Order of two Bloch levels at Γ in a square lattice with plane group p4gm

A particle in the infinite continuum has H = −∇² + V, with

V = −0.6 C₁ − 0.6 C₂
C₁ = sin 2x sin y − sin x sin 2y
C₂ = cos 3x cos y + cos x cos 3y

Lengths are in units of a/2π and energies of (2πħ/a)²/2m, for a square of side a. Reciprocal vectors G = (h, j) have integer entries, and |G|² = h² + j².

At Bloch vector k = (0, 0), sector A is even under (x, y) → (−x + π, y + π), and odd under (x + π, −y + π). Sector B is even under (−y + π, −x + π), and odd under (−x + π, y + π). Bound their lowest levels, E_A and E_B, and Δ = E_B − E_A.

Bounds are rounded outwards (lower ones down, upper ones up). Percentages, and bounds on Δ for this V, come from the printed numbers.

Term by term V ≥ −(0.6×2 + 0.6×2) = −2.4, and subdividing the cell proves V ≥ v = −1.6.

Sector A has symmetrized waves of kinetic energy 1, 2, 4, …, of which 14 are needed.

function | kinetic energy t | mean square
f₁ = sin x | 1 | 1/2
f₂ = cos x sin y | 2 | 1/4
f₃ = sin 2y | 4 | 1/2
f₄ = sin 2x cos y | 5 | 1/4
f₅ = sin x cos 2y | 5 | 1/4
f₆ = cos 2x sin 2y | 8 | 1/4
f₇ = sin 3x | 9 | 1/2
f₈ = cos 3x sin y | 10 | 1/4
f₉ = sin 3x cos 2y | 13 | 1/4
f₁₀ = sin 2x cos 3y | 13 | 1/4
f₁₁ = sin 4y | 16 | 1/2
f₁₂ = sin 4x cos y | 17 | 1/4
f₁₃ = cos 4x sin 2y | 20 | 1/4
f₁₄ = cos 2x sin 4y | 20 | 1/4

C₁f₁ = (1/2) f₂ − (1/2) f₃ + (1/2) f₆ − (1/2) f₈
C₂f₁ = −(1/2) f₄ + (1/2) f₁₀ + (1/2) f₁₂
Vf₁ = −0.3 f₂ + 0.3 f₃ + 0.3 f₄ − 0.3 f₆ + 0.3 f₈ − 0.3 f₁₀ − 0.3 f₁₂
C₁f₂ = (1/4) f₁ − (1/4) f₄ − (1/4) f₅ + (1/4) f₇ − (1/4) f₉ + (1/4) f₁₀
C₂f₂ = −(1/4) f₃ + (1/4) f₁₁ + (1/4) f₁₃ + (1/4) f₁₄
Vf₂ = −0.15 f₁ + 0.15 f₃ + 0.15 f₄ + 0.15 f₅ − 0.15 f₇ + 0.15 f₉ − 0.15 f₁₀ − 0.15 f₁₁ − 0.15 f₁₃ − 0.15 f₁₄

So f₁ has energy θ = 1, and squared couplings (after normalization) w₂ = 0.3²/2 = 0.045, w₃ = 0.3² = 0.09, w₄ = 0.3²/2 = 0.045, w₆ = 0.3²/2 = 0.045, w₈ = 0.3²/2 = 0.045, w₁₀ = 0.3²/2 = 0.045 and w₁₂ = 0.3²/2 = 0.045. Orthogonal to f₁ and f₂, H ≥ t + v ≥ 4 − 1.6 = 2.4. So E = 0.837 is a lower bound if the Schur complement of H − E on f₁ and f₂ is nonnegative. Each other function lowers that by at most the product of its couplings over t + v − E, which leaves 1/2 × [[a, b], [b, c]], with
a = 0.163 − 0.09/1.563 − 0.045/2.563 − 0.045/5.563 − 0.045/7.563 − 0.045/10.563 − 0.045/14.563 ≥ 0.0664
c = 0.5815 − 0.0225/1.563 − 0.0225/2.563 − 0.0225/6.563 − 0.0225/10.563 − 0.0225/13.563 − 0.0225/17.563 ≥ 0.5498
|b| = |−0.15 − 0.045/1.563 − 0.0225/2.563 − 0.0225/10.563| ≤ 0.1897
As a > 0 and ac ≥ b², E_A ≥ 0.837. From above, f₁ + u f₂ has energy (1 − 0.3 u + u²)/(1 + 0.5 u²), and u = 0.29 gives E_A ≤ 0.957.

Sector B starts at t = 1, 2, 5, …, of which nine are needed.

function | t | mean square
g₁ = cos x − cos y | 1 | 1
g₂ = sin x sin y | 2 | 1/4
g₃ = cos 2x cos y − cos x cos 2y | 5 | 1/2
g₄ = sin 2x sin 2y | 8 | 1/4
g₅ = cos 3x − cos 3y | 9 | 1
g₆ = sin 3x sin y + sin x sin 3y | 10 | 1/2
g₇ = cos 3x cos 2y − cos 2x cos 3y | 13 | 1/2
g₈ = cos 4x cos y − cos x cos 4y | 17 | 1/2
g₉ = sin 4x sin 2y + sin 2x sin 4y | 20 | 1/2

C₁g₁ = g₂ − g₄ + (1/2) g₆
C₂g₁ = (1/2) g₃ − (1/2) g₅ − (1/2) g₇ + (1/2) g₈
Vg₁ = −0.6 g₂ − 0.3 g₃ + 0.6 g₄ + 0.3 g₅ − 0.3 g₆ + 0.3 g₇ − 0.3 g₈
C₁g₂ = (1/4) g₁ + (1/4) g₃ − (1/4) g₅ + (1/4) g₇
C₂g₂ = −(1/2) g₄ + (1/4) g₉
Vg₂ = −0.15 g₁ − 0.15 g₃ + 0.3 g₄ + 0.15 g₅ − 0.15 g₇ − 0.15 g₉

Here θ = 1, and w₂ = 0.6²/4 = 0.09, w₃ = 0.3²/2 = 0.045, w₄ = 0.6²/4 = 0.09, w₅ = 0.3² = 0.09, w₆ = 0.3²/2 = 0.045, w₇ = 0.3²/2 = 0.045 and w₈ = 0.3²/2 = 0.045. Keeping g₁ and g₂, with E = 0.833 below 5 − 1.6:
a = 0.167 − 0.045/2.567 − 0.09/5.567 − 0.09/6.567 − 0.045/7.567 − 0.045/10.567 − 0.045/14.567 ≥ 0.1063
c = 0.29175 − 0.01125/2.567 − 0.0225/5.567 − 0.0225/6.567 − 0.01125/10.567 − 0.01125/17.567 ≥ 0.2781
|b| = |−0.15 − 0.0225/2.567 − 0.045/5.567 − 0.045/6.567 + 0.0225/10.567| ≤ 0.1716
As a > 0 and ac ≥ b², E_B ≥ 0.833. From above, g₁ + u g₂ has energy (1 − 0.3 u + 0.5 u²)/(1 + 0.25 u²), and u = 0.55 gives E_B ≤ 0.917.

So far −0.124 ≤ Δ ≤ 0.08, which leaves the order open. Now let P project on a sector's n functions of least kinetic energy, listed above or not. Ritz's upper bound ignores the rest. Schur's lower bound keeps the couplings to them, but lowers V to −1.6 among them. Aronszajn's lowers W = V + 1.6 ≥ 0 to WP(PWP)⁻¹PW, and also bounds the second level, which Temple's inequality needs.

sector | n | Ritz (upper) | Schur | Aronszajn | Temple | (upper − best lower)/splitting | time
A | 1 | 1.00 | 0.32 | 0.35 | no bound | 2439% | 3 ms
A | 3 | 0.920 | 0.867 | 0.870 | 0.655 | 188% | 3 ms
A | 7 | 0.897 | 0.878 | 0.879 | 0.731 | 68% | 3 ms
A | 17 | 0.880813 | 0.880755 | 0.880756 | 0.879558 | 0.21% | 4 ms
A | 40 | 0.88075877 | 0.88075867 | 0.88075867 | 0.88075457 | 0.00038% | 7 ms
B | 1 | 1.00 | 0.26 | 0.32 | −5.18 | 2551% | 3 ms
B | 3 | 0.902 | 0.845 | 0.847 | 0.572 | 206% | 3 ms
B | 7 | 0.8572 | 0.8537 | 0.8538 | 0.8142 | 13% | 3 ms
B | 16 | 0.8541114 | 0.8541055 | 0.8541055 | 0.8539388 | 0.022% | 3 ms
B | 36 | 0.85410581 | 0.85410580 | 0.85410580 | 0.85410580 | 3.8×10⁻⁵% | 5 ms

Hence −0.02665297 ≤ Δ ≤ −0.02665286, and B is lower. Among all the levels at this k (uncertified), E_A is shared by bands 3 and 4 and E_B is band 2.

First-order perturbation theory gives Δ = 0, missing the splitting. Second order gives 1 − 0.045/1 − 0.09/3 − 0.045/4 − 0.045/7 − 0.045/9 − 0.045/12 − 0.045/16 ≈ 0.8958 for A, which is provably too high, by about 56% of |Δ|. For B it gives 1 − 0.09/1 − 0.045/4 − 0.09/7 − 0.09/8 − 0.045/9 − 0.045/12 − 0.045/16 ≈ 0.8631, which is provably too high, by about 34% of |Δ|.

By Hellmann–Feynman, ⟨C⟩ is a level's slope in that term's amplitude. Every term has mean 0 in f₁ and g₁. The means in the converged states are uncertified, and the last column is proved.

term | mean in state A | in state B | Δ without the term
C₁ | 0.32 | 0.37 | [−0.00965, −0.00964]
C₂ | 0.09 | 0.12 | [−0.0181, −0.0180]